12 repelling beads joined by 15 springs

Classical beads a to l move in a plane. Each of the springs ab, bc, bh, bl, cd, de, di, ef, eg, el, gh, hi, ij, ik, kl has the energy r²/2, and each of the 66 pairs of beads adds −ln r, r being their distance. Springs can cross. Enclose the lowest energy E₀.

Bounds are rounded outwards (lower ones down, upper ones up), the best c down, and energies in other dimensions up. Unless stated otherwise, gaps come from the printed bounds.

For any w > 0, −ln r ≥ m(w) − wr²/2 with m = (1 + ln w)/2, and equality at w = 1/r². Giving each pair a weight w leaves Σ m(w) plus a quadratic form in the positions, with the matrix Ω = L − L(w), where L is the springs' graph Laplacian and L(w) that of the weights. So Ω ⪰ 0 proves E₀ ≥ Σ m(w).

Equal weights. The degrees are 1, 4, 2, 3, 4, 1, 2, 3, 4, 1, 2, 3, and det(λ − L) = λ(λ³ − 10λ² + 28λ − 20)(λ⁴ − 10λ³ + 31λ² − 35λ + 12)². Its lowest nonzero root, 0.6173, must cover the eigenvalue 12w of L(w), so w = 0.05144 (rounded down) and E₀ ≥ −64.93.

Paths. There are 15, 30, 18, 3 pairs at graph distances D = 1, 2, 3, 4. Try w = c/D². By Cauchy–Schwarz a pair's r² is at most D times the sum of r² along a shortest path, so it loads each spring there by c/D, shared equally among such paths. The loads, divided by c, are
bh bl de di el hi: 1 + 5/2 + (7/2)/3 + 1/4 = 4.9167
ab ef ij: 1 + 3/2 + 5/3 + 2/4 = 4.6667
cd gh kl: 1 + 3/2 + 4/3 = 3.8333
bc eg ik: 1 + 4/2 + 2/3 = 3.6667
Loads up to 1 keep Ω ⪰ 0, so c ≈ 0.2034. The unrounded c gives m ≈ −0.2963, −0.9895, −1.3949, −1.6826 and E₀ ≥ −64.29. Testing Ω directly allows c = 0.2799, for −53.75.

Free weights. E is convex in the Gram matrix of the beads, so its minimum in 11 dimensions is easy to find, and its unrounded distances give the best w, here rounded down.
pairs | D | r | w | m | r in 2D
ab ef ij | 1 | 2.253 | 0.197 | −0.3123 | 2.29
bc eg ik | 1 | 1.763 | 0.321 | −0.0682 | 1.44
bh bl de di el hi | 1 | 2.224 | 0.202 | −0.2997 | 1.43–2.95
cd gh kl | 1 | 1.982 | 0.254 | −0.1852 | 1.98
ac fg jk | 2 | 3.398 | 0.0865 | −0.7238 | 2.99
ah al df dj fl hj | 2 | 4.244 | 0.0555 | −0.9457 | 3.65–5.21
bd eh il | 2 | 2.814 | 0.126 | −0.5357 | 2.33
be bi ei | 2 | 3.581 | 0.0779 | −0.7762 | 3.71
bg bk ce ci ek gi | 2 | 3.479 | 0.0826 | −0.7469 | 3.00–4.42
ch cl dg dk gl hk | 2 | 2.787 | 0.128 | −0.5279 | 2.17–3.27
dh dl hl | 2 | 2.232 | 0.2 | −0.3047 | 1.56
ad fh jl | 3 | 4.986 | 0.0402 | −1.1069 | 4.57
ae ai bf bj ej fi | 3 | 5.641 | 0.0314 | −1.2305 | 5.75–5.86
ag ak cf cj fk gj | 3 | 5.424 | 0.0339 | −1.1922 | 4.68–6.70
cg ck gk | 3 | 3.806 | 0.069 | −0.8368 | 4.11
af aj fj | 4 | 7.477 | 0.0178 | −1.5143 | 7.67
Ω has the diagonal 0.399, 2.568, 0.712, 1.409, 2.568, 0.399, 0.712, 1.409, 2.568, 0.399, 0.712, 1.409, and exact elimination finds only the positive pivots 0.399, 0.953, 0.425, 0.381, 1.54, 0.08, 0.01, 0.02, 0.560, 0.004, 0.009. So E₀ ≥ −48.75. Weights of 14 digits (0.01 s) give −48.69, and with the best of 150 descents in 2D,
−48.69 ≤ E₀ ≤ −46.31.

Relative to the spring energy, which the virial theorem fixes at 33, the gap is 56% with equal weights, 54% with paths, 23% with the best c and 7.2% with free weights. The relaxed optimum spans 4 dimensions (numerically), with Σx² = 37.9, 37.9, 6.21, 6.21 along its principal axes. The trial has Σx² = 46.0, 46.0. Of the gap, from unrounded values, 4.2% is the quadratic form Ω, and the tangents lose 95.8%, led by the rows of bh (31.3%), dh (12.9%) and bg (11.1%). The best energies found in 1D (−31.65) and in 3D (−47.71) obey the same bound.